From density inequalities to an energy bound: Bi²³⁺

The bismuth ion Bi²³⁺ has 60 electrons and a fixed nucleus, with H = Σᵢ(−½∇ᵢ² − 83/rᵢ) + W (continuum, nonrelativistic, atomic units), where W sums 1/rᵢⱼ over 1770 pairs. A state with density ρ has kinetic energy T ≥ K∫ρ^(5/3) with K = 2.235 (Lieb–Thirring, with Frank, Hundertmark, Jex and Nam's constant), and ⟨W⟩ ≥ D(ρ) − C∫ρ^(4/3) with C = 1.68 (Lieb–Oxford), where D is the Hartree energy. Use them to bound Bi²³⁺'s lowest energy E.

Bounds are rounded outwards (lower ones down, upper ones up). Gaps and percentages come from the printed numbers.

The Hartree–Fock determinant [Kr] 4d¹⁰ 4f¹⁴ ¹S gives E ≤ −19888. It has T = 19888 against K∫ρ^(5/3) = 14767, and a repulsion 347 below its Hartree energy against the allowance C∫ρ^(4/3) = 757 (ρ spherically averaged). So Lieb–Thirring gives away 5121, or 26% of T, and Lieb–Oxford 410.

Without W, Lieb–Thirring gives E ≥ −1.471 × 83² × 60^(1/3) ≥ −39673, where the exact shells give −83²(2/2 + 8/8 + 18/18 + 32/32) ≥ −27556. To keep W, use D(ρ) ≥ ∫Vρ − D(σ), which drops D(ρ − σ) ≥ 0. Here σ is a sum of Gaussians of charges q and radii a, with the potential V = Σq erf(r/a)/r. Then E ≥ 60μ − D(σ) + ∫min[Kρ^(5/3) − Cρ^(4/3) − (83/r − V + μ)ρ], minimized over ρ at each point. With (q, a) = (1, 0.0066), (6, 0.032), (18.6, 0.1), (34.1, 0.28) and μ = −32, E ≥ −30434. That is still 2878 below the bare shells.

Instead, apply Lieb–Thirring only to a share ε of T, just to tame the concave term, and keep the rest exact. As f(ρ) = εKρ^(5/3) − Cρ^(4/3) ≥ −C²ρ/(4εK), that costs about εT + 60C²/(4εK) = 19888ε + 18.9/ε, which suggests ε ≈ 0.031. The full bound is best at ε = 0.03, which leaves 60 electrons in h = −0.485∇² − 83/r + V − C²/(0.12K), a shift of about 10.5. Then (q, a) = (1.2, 0.01), (5.7, 0.041), (16, 0.12), (37, 0.34) gives D(σ) ≤ 6700.19 (the unrounded sum of self-energies near 57.4, 316, 851, 1606 and cross terms near 183, 180, 147, 812, 695, 1853) and, per electron, the lower bounds 1s² −3067.58, 2s² −539.19, 2p⁶ −519.30, 3s² −150.35, 3p⁶ −141.17, 3d¹⁰ −124.35, 4s² −56.01, 4p⁶ −52.04, 4d¹⁰ −44.77, 4f¹⁴ −34.88, so E ≥ −14080.84 − 6700.19 ≥ −20782.

A better line under f is a tangent to its convex envelope g, taken at the local value of σ: f(ρ) ≥ g(σ) + g′(σ)(ρ − σ). For ε = 0.043, g = f above ρ = (C/(2εK))³ = 668, where the determinant has about 16 electrons. Now h = −0.4785∇² − 83/r + V + g′(σ), with (q, a) = (0.15, 0.0053), (1.2, 0.012), (5.6, 0.043), (16.1, 0.12), (36.9, 0.34). The tables give its terms at a few radii (adding V's parts as rounded), and then its filled levels beside the unscreened ones.

r | σ | V | g′(σ)
0.01 | 81200 | 15 + 91 + 144 + 151 + 122 = 523 | 203
0.02 | 19700 | 7 + 59 + 137 + 150 + 122 = 475 | 56.3
0.05 | 4840 | 3 + 24 + 101 + 143 + 122 = 393 | 7.94
0.1 | 1050 | 1 + 12 + 56 + 123 + 119 = 311 | −6.22
0.2 | 223 | 0.7 + 6.0 + 28.0 + 79.0 + 109.7 = 223.4 | −7.34
0.5 | 19.4 | 0.3 + 2.4 + 11.2 + 32.2 + 71.0 = 117.1 | −7.34
1 | 0.0295 | 0.1 + 1.2 + 5.6 + 16.1 + 36.9 = 59.9 | −7.34

subshell | electrons | −83²/(1.914n²) | determinant's orbital energy | level ≥
1s | 2 | −3599 | −3022 | −2966.99
2s | 2 | −900 | −534 | −527.80
2p | 6 | −900 | −515 | −510.81
3s | 2 | −400 | −146 | −146.60
3p | 6 | −400 | −137 | −138.37
3d | 10 | −400 | −120 | −122.95
4s | 2 | −225 | −49.5 | −52.93
4p | 6 | −225 | −45.4 | −49.19
4d | 10 | −225 | −37.8 | −42.19
4f | 14 | −225 | −27.4 | −32.37

With D(σ) ≤ 6713.53 (the unrounded sum of self-energies near 1.69, 47.9, 291, 862, 1598 and cross terms near 15.5, 21.9, 22.7, 18.4, 170, 181, 147, 798, 680, 1859) and ∫[σg′(σ) − g(σ)] ≤ 228.42, E ≥ −13683.44 − 6713.53 − 228.42 ≥ −20626. Other shares, with σ refitted, give:

ε | constant shift: E ≥ | tangent: E ≥ | gain
0.01 | −21637 | −21634 | 3
0.02 | −20891 | −20850 | 41
0.09 | −21688 | −20799 | 889
0.2 | −24526 | −21424 | 3102

Evaluating each step in the determinant splits the gap (uncertified):

step | constant, ε = 0.03 | tangent, ε = 0.043
Lieb–Oxford | 410 | 410
Lieb–Thirring on εT | 154 | 220
replacing f by a line | 317 | 98
D(ρ − σ) | 2 | 1
the rest (orbital relaxation, mesh and rounding) | 11 | 9

The pointwise, constant and tangent bounds miss the determinant by 53%, 4.5% and 3.7% of its energy. In the last, Lieb–Oxford causes 56% of the gap. The bound −20626 closes 90% of the bare shells' gap. Onsager's smearing, which needs no share of T, gives the best bound, E ≥ −20220. The pointwise, constant and tangent bounds took 0.5, 1 and 7 seconds, but the constant one started from the σ of Onsager's bound, which took 4.